Dicke model of 50 + 1 qubits with a diamagnetic term and a direct dipole coupling

Qubits with Pauli matrices X, Y, Z form groups of N = 50 and 1, and Σₛ sums over group s. They couple to an untruncated mode through q = a + a† and yₛ = ΣₛXᵢ/√Nₛ. In units of a's quantum,
H = a†a + 0.5Σ₁Zᵢ + Σ₂Zᵢ + 0.25q² + 0.6qy₁ + 0.3qy₂ − 0.1y₁².
Enclose the ground energy E over all spin sectors, and ⟨q²⟩.

Bounds are rounded outwards (lower ones down, upper ones up), and product states' energies are rounded up. Gaps come from the printed numbers.

With |A|² = A†A, a†a = |a − a†|²/4 + q²/4 − 1/2, so the commuting coordinates x = (q, y₁, y₂) have the potential xᵀKx/4, with K = [2, 1.2, 0.6; 1.2, −0.4, 0; 0.6, 0, 0]. The qubits' splittings are Δ = 1, 2. If each group were an oscillator (Holstein–Primakoff), the squared frequencies would be the eigenvalues of diag(1, 1, 2)(K + diag(0, 1, 2)), so z³ − 6.6z² + 9.44z + 1.392 = 0 and z ≈ −0.135, 2.37, 4.36. A negative root means that ⟨X⟩ = 0 is unstable at large N, so there is no estimate. A product state with ⟨X⟩ = 0.518, 0.58, and each mode in its best Gaussian state, gives E ≤ −26.219. Ritz's method on 992 permutation-symmetric states about ⟨X⟩ = 0 gives E ≤ −26.384, a gain of C ≈ 0.165.

From below, subtract |A|²/4 for one operator A on each mode and each qubit, as if the ground state were a Gaussian in x.
For a: A = (a − a†) + 1.25q + 0.75y₁ + 0.22y₂. Its commutator leaves (1.25 − 1)/2 = 0.125.
For a qubit of group 1: A = −icY + 1.09(X − y₁/√50) + (0.61q + 0.45y₁ − 0.07y₂)/√50. Its own X has the weight 1.09 + (0.45 − 1.09)/50 = 1.0772, so c = 1/1.0772 ≈ 0.92833 makes the commutator supply 0.5Z. In the sum over the group, Σ(X − y/√N)² = N − y² and its cross terms cancel, so the group costs 50(c² + 1.09²)/4 ≤ 25.624.
For the single qubit: A = −icY + 0.23q − 0.09y₁ + 1.56y₂, with c = 2/1.56. Adding 1.58²(y₂² − 1)/4 = 0 makes its cost (c² + 1.58²)/4 ≤ 1.036.
Let W's rows be the linear forms in x that end each A. What is left of K is
K + diag(0, 1.09², 1.58²) − WᵀW = [0.0125, 0.0087, 0.0089; 0.0087, 0.015, 0.0069; 0.0089, 0.0069, 0.0095].
That is positive semidefinite, with the nonzero pivots 0.013, 0.0089, 0.0031, so E ≥ 0.125 − 25.624 − 1.036 = −26.535.

With more digits, and with parts of W left out:
restriction | lower bound | gap/C | time
no x in the mode's A (adiabatic) | −26.934 | 3.3 | 10 ms
W diagonal | −27.740 | 8.2 | 10 ms
no q in the qubits' A | −26.597 | 1.3 | 10 ms
no y in the mode's A | −26.891 | 3.1 | 10 ms
no restriction | −26.498 | 0.69 | 10 ms

Re-optimized squares give H + 0.05q² ≥ −26.26 and H − 0.05q² ≥ −26.892. Subtracting E ≤ −26.384 and dividing shows 2.48 ≤ ⟨q²⟩ ≤ 10.16 in the ground state, where a's vacuum has 1.

With one thing changed, and C taken afresh in each row:
change | product state's ⟨X⟩ | its energy | oscillator estimate | E | gap/C
mode–qubit couplings × 0.25 | 0, 0 | −25.892893 | −25.916414 | [−25.915893, −25.915870] | 0.0010
× 0.5 | 0, 0 | −25.89289 | −25.95280 | [−25.95169, −25.95154] | 0.0026
× 0.75 | 0, 0 | −25.8928 | −26.0374 | [−26.0325, −26.0310] | 0.011
× 1.5 | 0.883, 0.939 | −34.044 | unstable | [−34.234, −34.086] | 3.5
× 2 | 0.958, 0.982 | −49.750 | unstable | [−49.879, −49.769] | 5.8
each N × 4 | 0.525, 0.585 | −105.279 | unstable | [−105.562, −105.416] | 1.1
each N × 20 | 0.527, 0.586 | −526.938 | unstable | [−527.222, −527.072] | 1.1